Consistent marginals for the spin-½ XXZ J₁–J₂ chain with a field along z

Each site n ∈ ℤ has a spin Sₙ of length ½ (ħ = 1), and

H = Σₙ [SˣₙSˣₙ₊₁ + SʸₙSʸₙ₊₁ + 0.5 SᶻₙSᶻₙ₊₁ + 0.75 (SˣₙSˣₙ₊₂ + SʸₙSʸₙ₊₂) + 0.375 SᶻₙSᶻₙ₊₂ − 1.5 Sᶻₙ].

Bound the ground-state energy per site, e, by requiring a cluster's density matrix to look translation invariant.

Gaps and percentages come from the printed, rounded numbers.

On S₁S₂S₃, sharing each term equally among its copies gives

K = (1/2) (Sˣ₁Sˣ₂ + Sʸ₁Sʸ₂ + Sˣ₂Sˣ₃ + Sʸ₂Sʸ₃) + (1/4) (Sᶻ₁Sᶻ₂ + Sᶻ₂Sᶻ₃) + (3/4) (Sˣ₁Sˣ₃ + Sʸ₁Sʸ₃) + (3/8) Sᶻ₁Sᶻ₃ − (1/2) (Sᶻ₁ + Sᶻ₂ + Sᶻ₃),

whose translates add up to H. The sectors of K begin at 0.96875 for total Sᶻ = −3/2 (1 state), −0.21875 for −½ (3), −0.71875 for ½ (3) and −0.53125 for 3/2 (1). So e ≥ −0.71875 (bounds are verified and rounded outwards). Averaged over translations, the true state has the same reduced density matrix (marginal) on S₁S₂ and S₂S₃, and minimizing ⟨K⟩ under that condition raises the bound to −0.6285. To see what matters, each row below requires one more operator to have the same mean on all its copies in the cluster. Each was picked for its gain and simplicity, from up to 13 tried at that step.

operator | copies' means in the previous optimal density matrix | e ≥ | part of the full gain so far
Sᶻₙ | 0.00, 0.50, 0.00 | −0.6285 | 100%

The multipliers of these conditions add terms that cancel between translates. Rounded, they give the certificate

K′ = 0.5 (Sˣ₁Sˣ₂ + Sʸ₁Sʸ₂) + 0.5 (Sˣ₂Sˣ₃ + Sʸ₂Sʸ₃) + 0.25 Sᶻ₁Sᶻ₂ + 0.25 Sᶻ₂Sᶻ₃ + 0.75 (Sˣ₁Sˣ₃ + Sʸ₁Sʸ₃) + 0.375 Sᶻ₁Sᶻ₃ − 0.59 Sᶻ₁ − 0.32 Sᶻ₂ − 0.59 Sᶻ₃.

On ↑↑↓, ↑↓↑, ↓↑↑ the matrix is [[−0.25375, 0.25, 0.375], [0.25, −0.46125, 0.25], [0.375, 0.25, −0.25375]]. The sectors of K′ begin at 0.96875 for total Sᶻ = −3/2, −0.30875 for −½, −0.62875 for ½ and −0.53125 for 3/2. So e ≥ −0.62875. The last row's −0.6285 uses the multipliers before rounding, in a separate certificate.

On S₁…S₄, equal shares give −0.6483, and equal marginals on S₁S₂S₃ and S₂S₃S₄ give −29/48.

operator | copies' means in the previous optimal density matrix | e ≥ | part of the full gain so far
SˣₙSˣₙ₊₁ + SʸₙSʸₙ₊₁ | −0.25, 0.22, −0.25 | −0.6194 | 65%
SᶻₙSᶻₙ₊₁ | 0.00, −0.09, 0.00 | −29/48 | 100%

Rounded, the multipliers of these conditions give

K″ = 0.25 (Sˣ₁Sˣ₂ + Sʸ₁Sʸ₂) + 0.5 (Sˣ₂Sˣ₃ + Sʸ₂Sʸ₃) + 0.25 (Sˣ₃Sˣ₄ + Sʸ₃Sʸ₄) + (1/3) Sᶻ₁Sᶻ₂ − (1/6) Sᶻ₂Sᶻ₃ + (1/3) Sᶻ₃Sᶻ₄ + 0.375 (Sˣ₁Sˣ₃ + Sʸ₁Sʸ₃) + 0.375 (Sˣ₂Sˣ₄ + Sʸ₂Sʸ₄) + 0.1875 Sᶻ₁Sᶻ₃ + 0.1875 Sᶻ₂Sᶻ₄ − 0.375 Sᶻ₁ − 0.375 Sᶻ₂ − 0.375 Sᶻ₃ − 0.375 Sᶻ₄.

On ↑↑↑↓, ↑↑↓↑, ↑↓↑↑, ↓↑↑↑ the matrix is [[−5/12, 0.125, 0.1875, 0], [0.125, −1/3, 0.25, 0.1875], [0.1875, 0.25, −1/3, 0.125], [0, 0.1875, 0.125, −5/12]]. The lowest sectors of K″ begin at −0.543 for total Sᶻ = 0, −29/48 ≈ −0.604 for 1 and −0.53125 for 2. So e ≥ −29/48.

Matrix-product states of bond dimension χ give e ≤ −0.555 (χ = 2), −0.5588 (χ = 4), −0.5596 (χ = 8), −0.5600 (χ = 16) and −0.5603 (χ = 32). The best product state found has −0.5431, so the correlation energy is about 0.0172. The table's three lower bounds impose no condition, equal means for the terms of H, and equal marginals. The gap from the third to −0.5603 is given relative to the correlation energy.

cluster | states | no condition | terms of H | marginals | gap | time
S₁S₂S₃ | 8 | −0.71875 | −0.6285 | −0.6285 | 397% | 0.02 s
S₁…S₄ | 16 | −0.6483 | −0.605 | −29/48 | 255% | 0.03 s
S₁…S₅ | 32 | −0.629 | −0.590 | −0.590 | 173% | 0.04 s
S₁…S₆ | 64 | −0.619 | −0.580 | −0.580 | 115% | 0.06 s
S₁…S₇ | 128 | −0.600 | −0.573 | −0.573 | 74% | 0.2 s
S₁…S₈ | 256 | −0.595 | −0.5683 | −0.5680 | 45% | 1 s

Hence −0.5680 ≤ e ≤ −0.5603. The lower bound comes from the marginals on S₁…S₈, by a separate certificate that is not printed. On S₁…S₈, operators outside H close 4% of the gap left at −0.5683.

uncertified mean | optimum on 3 spins | on 8 | trial state
SˣₙSˣₙ₊₁ + SʸₙSʸₙ₊₁ | −0.111 | −0.047 | −0.054
SᶻₙSᶻₙ₊₁ | −0.083 | 0.112 | 0.096
SˣₙSˣₙ₊₂ + SʸₙSʸₙ₊₂ | −0.259 | −0.104 | −0.103
SᶻₙSᶻₙ₊₂ | −0.083 | 0.112 | 0.097
Sᶻₙ | 0.167 | 0.361 | 0.342

The optimum has entropy 0.98 bits on S₁S₂S₃ but 1.53 on S₁S₂, a drop that no translation-invariant state can have. On S₁…S₈ the drop is 0.25 bits.

With coefficient g on O = Sᶻₙ, equal marginals within S₁…S₇ and freshly optimized trial states with χ ≤ 16 give:

g | e ≥ | e ≤ | product state | gap | ⟨O⟩ at the optimum | in the trial state
−0.375 | −0.355 | −0.341 | −0.249 | 15% | 0.031 | 0.000
−0.75 | −0.389 | −0.377 | −0.308 | 17% | 0.151 | 0.167
−1.5 | −0.573 | −0.5600 | −0.5431 | 77% | 0.357 | 0.334
−2.25 | −0.906251 | −0.906249 | −0.906250 | too little correlation energy | 0.500 | 0.500
−3 | −1.281251 | −1.281249 | −1.281250 | too little correlation energy | 0.500 | 0.500